A donor in a prolate valley and a magnetic field

The masses along x, y and z are 1, 1 and 2. In effective atomic units H = ½(p_x + A_x)² + ½(p_y + A_y)² + 0.25p_z² − 1/r, with A = ½(−y, x, 0) for a field B = 1. Enclose E, the second level with L_z = m = 0 and even parity under z → −z, in the 3D continuum.

Bounds are rounded outwards (lower ones down, upper ones up). Gaps and percentages come from the printed numbers.

Without the attraction the spectrum starts at E₀ = 0.5, the lowest Landau level.

Lowering every inverse mass to 0.5 and dropping the harmonic term leaves a Coulomb level with n = 2, so E ≥ −1/(2·0.5·2²) ≥ −0.2500.

To prove E ≥ ε, show that H − ε has at most one negative eigenvalue. For a share t of the kinetic energy, write H − ε = [t(p² + λ²)/2 − 1/r] + W. The bracket is diagonal in the Sturmians, which are Coulomb functions with the common exponent λ and ⟨1/r⟩ = 1. Its entries are tλn − 1, with n = radial nodes + ℓ + 1, so only the first few are negative. W is a sum of squares ‖Xψ‖². Projecting each Xψ on a few Sturmians can only lower it, and leaves a finite matrix (Bazley–Fox).

Take t = 0.5, λ = 0.75 and ε = 0.1093, so that W = 0.25|p_x − ip_y − ½i(x − iy)|² + 0.0625(x² + y²) + 0.000075 in this sector, where |X|² means X†X. Drop the last term, which is positive. Let c₁ to c₈ be ψ's coefficients on (nℓ) = 1s, 2s, 3s, 3d, 4s, 4d, 5s, 5d. The bracket is nonnegative on all others, and on these it gives
  −0.625c₁² − 0.25c₂² + 0.125c₃² + 0.125c₄² + 0.5c₅² + 0.5c₆² + 0.875c₇² + 0.875c₈².
Projected on n ≤ 3, the term in |p_x − ip_y − ½i(x − iy)|² adds
  0.07546(c₁ − 4.503c₂ + 7.215c₃ − 3.772c₄ − 4.669c₅ + 3.344c₆ + 0.9877c₇ − 0.8264c₈)²
  + 0.02729(c₂ + (92√6/31)c₃ + (4√3/31)c₄ − (447√2/62)c₅ + (9√2/2)c₆ + (28√10/31)c₇ − (28√7/31)c₈)².
The term in x² + y² adds
  0.2963(c₁ − (3√2/2)c₂ + √3 c₃ − (√6/2)c₄ − (1/2)c₅ + (1/2)c₆)²
  + 0.7407(c₂ − √6 c₃ + (2√3/5)c₄ + (3√2/2)c₅ − (9√2/10)c₆ − (√10/5)c₇ + (√7/5)c₈)².
The sum has the diagonal −0.253, 3.38, 10.8, 2.00, 8.39, 3.72, 1.47, 1.29. Eliminating c₈ down to c₁ gives the pivots 1.29, 1.28, 2.10, 1.44, 1.15, 0.469, −0.0070, 1.52. With only one negative pivot, E ≥ 0.1093.

Now every square is projected on n ≤ N + 1 and ℓ ≤ max ℓ + 1. The upper bound is Rayleigh–Ritz's on n ≤ N, with its own λ, and both are checked in interval arithmetic.
N | max ℓ | functions | λ | t | lower | upper | gap/binding | seconds, given λ
2 | 1 | 2 | 0.95 | 0.39 | 0.11 | 0.76 | 2.6 | 0.09
3 | 2 | 4 | 1 | 0.33 | 0.166 | 0.311 | 0.59 | 0.09
5 | 4 | 9 | 1.5 | 0.17 | 0.223 | 0.267 | 0.18 | 0.07
7 | 6 | 16 | 1.5 | 0.155 | 0.2468 | 0.2550 | 0.033 | 0.06
10 | 9 | 30 | 2 | 0.099 | 0.2518 | 0.25350 | 0.0069 | 0.07
14 | 13 | 56 | 2.5 | 0.068 | 0.25285 | 0.253220 | 0.0015 | 0.08
20 | 17 | 108 | 4 | 0.029 | 0.253114 | 0.2532056 | 3.7e-4 | 0.1
28 | 21 | 198 | 5 | 0.018 | 0.253177 | 0.2532048 | 1.1e-4 | 0.1
40 | 27 | 378 | 6 | 0.013 | 0.2531980 | 0.2532047 | 2.7e-5 | 0.4
55 | 35 | 684 | 8 | 0.0075 | 0.2532027 | 0.2532047 | 8.1e-6 | 1
The binding energy obeys 0.2467953 ≤ E₀ − E ≤ 0.2467973, and relative gaps use its lower end. The earlier lower bounds fall short of the best upper one by 204% (heaviest mass) and 58% (the worked projection).

At N = 28 and ε = 0.253177, W = 0.491|p_x − ip_y − ½i(x − iy)|² + 0.00225(x² + y²) + 0.241p_z² + 0.012823. Without the term in |p_x − ip_y − ½i(x − iy)|², the bound is −2.1; without x² + y², the bound is 0.2489; without p_z², the bound is −0.39.

Keeping only the lowest angular momenta, at N = 28 and the same λ, with t searched afresh:
max ℓ | its weight in ψ at N = 55 (uncertified) | lower | upper
0 | 0.4209 | −0.03 | 0.61
2 | 0.5196 | 0.12 | 0.283
4 | 0.0515 | 0.210 | 0.2595
6 | 0.0069 | 0.25308 | 0.2546
8 | 9.6e-4 | 0.253163 | 0.25349

The best Ritz function's moments (uncertified) are ⟨1/r⟩ ≈ 0.418, ⟨x² + y²⟩ ≈ 1.85, ⟨z²⟩ ≈ 9.29, ⟨p_x² + p_y²⟩ ≈ 0.599 and ⟨p_z²⟩ ≈ 0.564.

Other levels, bounded the same way:
sector | level | lower | upper | level − E ≥ | ≤
m = 0, odd in z | 1 | 0.12707 | 0.12708 | −0.12614 | −0.12612
m = −1, even in z | 1 | −0.00431 | −0.00429 | −0.25752 | −0.25749
m = −1, odd in z | 1 | 0.22432 | 0.22433 | −0.02889 | −0.02887
m = 0, even in z | 1 | −0.47865 | −0.47858 | −0.73186 | −0.73178

Varying B:
B | E₀ | binding at least | at most
0.3 | 0.15 | 0.21156 | 0.21158
0.7 | 0.35 | 0.23417 | 0.23419
1 | 0.5 | 0.24679 | 0.24680
1.4 | 0.7 | 0.26006 | 0.26007